Limits on short-range order in an alloy on the stretched triangular lattice

The infinite stretched triangular lattice consists of the integer points (x, y) with x + y even, with metric R² = x² + 5y². A fraction θ of the sites hold solute atoms (n = 1), and the rest host atoms (n = 0). Each symmetry class of pairs has a mean P = ⟨nᵢnⱼ⟩ and a Warren–Cowley parameter α = (P − θ²)/(θ − θ²).

class | R² | example | pairs per site
1 | 4 | (0,0) to (2,0) | 1
2 | 6 | (0,0) to (1,1) | 2
3 | 14 | (0,0) to (3,1) | 2
4 | 16 | (0,0) to (4,0) | 1

Bound α₄ from both sides, over all arrangements with (θ, α₁, α₂, α₃) = (1/5, −0.25, −0.15, 0), (2/5, 0.2, 0.6, −0.2), (1/4, −0.3, 0.1, −0.25), (1/4, 0.1, 0.4, 0.35) or (1/2, −0.6, −0.2, −0.15).

An inequality that holds in every state of a small cluster can be averaged over all the cluster's symmetry images. That makes it a linear constraint on the moments (θ, P₁, P₂, P₃, P₄) in any configuration, periodic or not. Below, a, b, c, … are the values on a cluster's sites, in order, and brackets give the classes of their pairs. Coexisting domains of periodic structures attain any weighted mean of their moments.

For (1/5, −0.25, −0.15, 0), P = (1 + 4α)/25.
Trivially P₁ ≥ 0, so α₁ ≥ −1/4. Let I be the pure host, with moments (0, 0, 0, 0, 0). Let II be solute atoms only where x ≡ 0, 1 mod 5 (5-site cell), with moments (2/5, 0, 1/5, 0, 1/5). The mixture (1/2) I + (1/2) II attains it.
On the pair a (0,0), b (2,0) [in class 1], L₁ = ⟨b(1−a)⟩ = θ − P₁ ≥ 0.
P₁ = θ − L₁ ≤ 1/5, so α₁ ≤ 1. Let III be the pure solute, with moments (1, 1, 1, 1, 1). The mixture (4/5) I + (1/5) III attains it.

Now fix α₁ = −0.25, so that P₁ = 0.
Trivially P₂ ≥ 0, so α₂ ≥ −1/4. Let IV be solute atoms only where x ≡ 0 mod 5 (5-site cell), with moments (1/5, 0, 0, 0, 0). Pure IV attains it.
On the triangle a (0,0), b (2,0), c (1,1) [ab in class 1; ac, bc in 2], the integer N = a+b−c has ⟨N⟩ = θ and ⟨N²⟩ = 3θ + 2P₁ − 4P₂, so N(N−1) ≥ 0 gives L₂ = θ + P₁ − 2P₂ ≥ 0.
P₂ = (θ + P₁ − L₂)/2 ≤ 1/10, so α₂ ≤ 3/8. Let V be solute atoms only where x − y ≡ 0 mod 4 (2-site cell), with moments (1/2, 0, 1/4, 1/4, 1/2). The mixture (3/5) I + (2/5) V attains it.

Now fix α₂ = −0.15, so that P₁ = 0 and P₂ = 2/125.
Trivially P₃ ≥ 0, so α₃ ≥ −1/4. Let VI be solute atoms only at (0,0), with periods (4,0), (2,2) (4-site cell), with moments (1/4, 0, 0, 0, 1/4). The mixture (31/125) I + (84/125) VI + (2/25) II attains it.
On (−2,0), (0,0), (1,1) [ab in 1; bc in 2; ac in 3], (a+b−c)(a+b−c−1) ≥ 0 gives L₃ = θ + P₁ − P₂ − P₃ ≥ 0.
P₃ = θ + P₁ − P₂ − L₃ ≤ 23/125, so α₃ ≤ 9/10. Let VII be solute atoms only where x ≡ 0 mod 3 (3-site cell), with moments (1/3, 0, 0, 1/3, 0). The mixture (54/125) I + (63/125) VII + (8/125) V attains it.

Now fix α₃ = 0, so that P₁ = 0, P₂ = 2/125 and P₃ = 1/25.
Trivially P₄ ≥ 0, so α₄ ≥ −1/4. Let VIII be solute atoms only where x − y ≡ 0 mod 3 (3-site cell), with moments (1/3, 0, 1/6, 0, 0). The mixture (18/125) I + (16/25) IV + (3/25) VII + (12/125) VIII attains it.
On (0,0), (4,0), (1,1) [ac in 2; bc in 3; ab in 4], (a−b+c)(a−b+c−1) ≥ 0 gives L₄ = θ + P₂ − P₃ − P₄ ≥ 0.
P₄ = θ + P₂ − P₃ − L₄ ≤ 22/125, so α₄ ≤ 17/20. The mixture (36/125) I + (72/125) VI + (9/125) VII + (8/125) V attains it. These bounds on α₄ span 88% of a lone pair's range, −1/4 to 1.

For (2/5, 0.2, 0.6, −0.2), P = (4 + 6α)/25, so P₁ = 26/125, P₂ = 38/125 and P₃ = 14/125.
On the sites of L₄, (a+b−c)(a+b−c−1) ≥ 0 gives L₅ = θ − P₂ − P₃ + P₄ ≥ 0.
P₄ = P₂ + P₃ + L₅ − θ ≥ 2/125, so α₄ ≥ −3/5. Let IX be solute atoms only where x − y ≡ 0, 2 mod 8 (4-site cell), with moments (1/2, 1/4, 3/8, 1/8, 0). The mixture (27/125) I + (96/125) IX + (2/125) III attains it.
On the sites of L₄, (b+c−a)(b+c−a−1) ≥ 0 gives L₆ = θ − P₂ + P₃ − P₄ ≥ 0.
P₄ = θ − P₂ + P₃ − L₆ ≤ 26/125, so α₄ ≤ 1/5. Let X be solute atoms only where x ≡ 0, 1, 2 mod 6 (6-site cell), with moments (1/2, 1/6, 1/3, 0, 1/6). The mixture (39/125) I + (72/125) X + (14/125) III attains it. These bounds on α₄ span 48% of a lone pair's range, −2/3 to 1.

For (1/4, −0.3, 0.1, −0.25), P = (1 + 3α)/16, so P₁ = 1/160, P₂ = 13/160 and P₃ = 1/64.
Trivially P₄ ≥ 0, so α₄ ≥ −1/3. The mixture (1/10) I + (13/32) IV + (3/80) VII + (69/160) VIII + (1/40) IX attains it.
P₄ = θ − P₂ + P₃ − L₆ ≤ 59/320, so α₄ ≤ 13/20. The mixture (83/320) I + (3/8) VI + (17/64) II + (1/16) V + (3/80) X attains it. These bounds on α₄ span 74% of a lone pair's range, −1/3 to 1.

For (1/4, 0.1, 0.4, 0.35), P = (1 + 3α)/16, so P₁ = 13/160, P₂ = 11/80 and P₃ = 41/320.
On a (−2,0), b (0,0), c (2,0), d (−1,1), e (1,1) [ab, bc, de in 1; ad, bd, be, ce in 2; ae, cd in 3; ac in 4], N = a+b+c−d−e has ⟨N⟩ = θ and ⟨N²⟩ = 5θ + 6P₁ − 8P₂ − 4P₃ + 2P₄, so N(N−1) ≥ 0 gives L₇ = 2θ + 3P₁ − 4P₂ − 2P₃ + P₄ ≥ 0.
P₄ = 4P₂ + 2P₃ + L₇ − 2θ − 3P₁ ≥ 1/16, so α₄ ≥ 0. The mixture (147/320) I + (27/160) VII + (3/32) V + (21/80) IX + (1/64) III attains it.
P₄ = θ − P₂ + P₃ − L₆ ≤ 77/320, so α₄ ≤ 19/20. Let XI be solute atoms only where x ≡ 0 mod 2 (2-site cell), with moments (1/2, 1/2, 0, 0, 1/2). The mixture (351/640) I + (51/160) V + (9/320) X + (9/160) XI + (31/640) III attains it. These bounds on α₄ span 71% of a lone pair's range, −1/3 to 1.

For (1/2, −0.6, −0.2, −0.15), P = (1 + α)/4, so P₁ = 1/10, P₂ = 1/5 and P₃ = 17/80.
On the sites of L₇, N = a+b+c+d+e has ⟨N⟩ = 5θ and ⟨N²⟩ = 5θ + 6P₁ + 8P₂ + 4P₃ + 2P₄, so (N−2)(N−3) ≥ 0 gives L₈ = 3 − 10θ + 3P₁ + 4P₂ + 2P₃ + P₄ ≥ 0.
P₄ = 10θ + L₈ − 3 − 3P₁ − 4P₂ − 2P₃ ≥ 19/40, so α₄ ≥ 9/10. Let XII be solute atoms only where x ≡ 0, 2 mod 5 (5-site cell), with moments (2/5, 1/5, 0, 1/5, 0). Let XIII be host atoms only where x ≡ 0, 2 mod 5 (5-site cell), with moments (3/5, 2/5, 1/5, 2/5, 1/5). The mixture (1/32) XII + (31/40) V + (13/80) XI + (1/32) XIII attains it.
P₄ = θ + P₂ − P₃ − L₄ ≤ 39/80, so α₄ ≤ 19/20. Let XIV be host atoms only where x ≡ 0 mod 3 (3-site cell), with moments (2/3, 1/3, 1/3, 2/3, 1/3). The mixture (3/160) VII + (31/40) V + (3/16) XI + (3/160) XIV attains it. These bounds on α₄ span 2.5% of a lone pair's range, −1 to 1. They rule out α₄ = 0.

The searches whose results were kept took 0.01 s, with candidate clusters and inequalities already listed.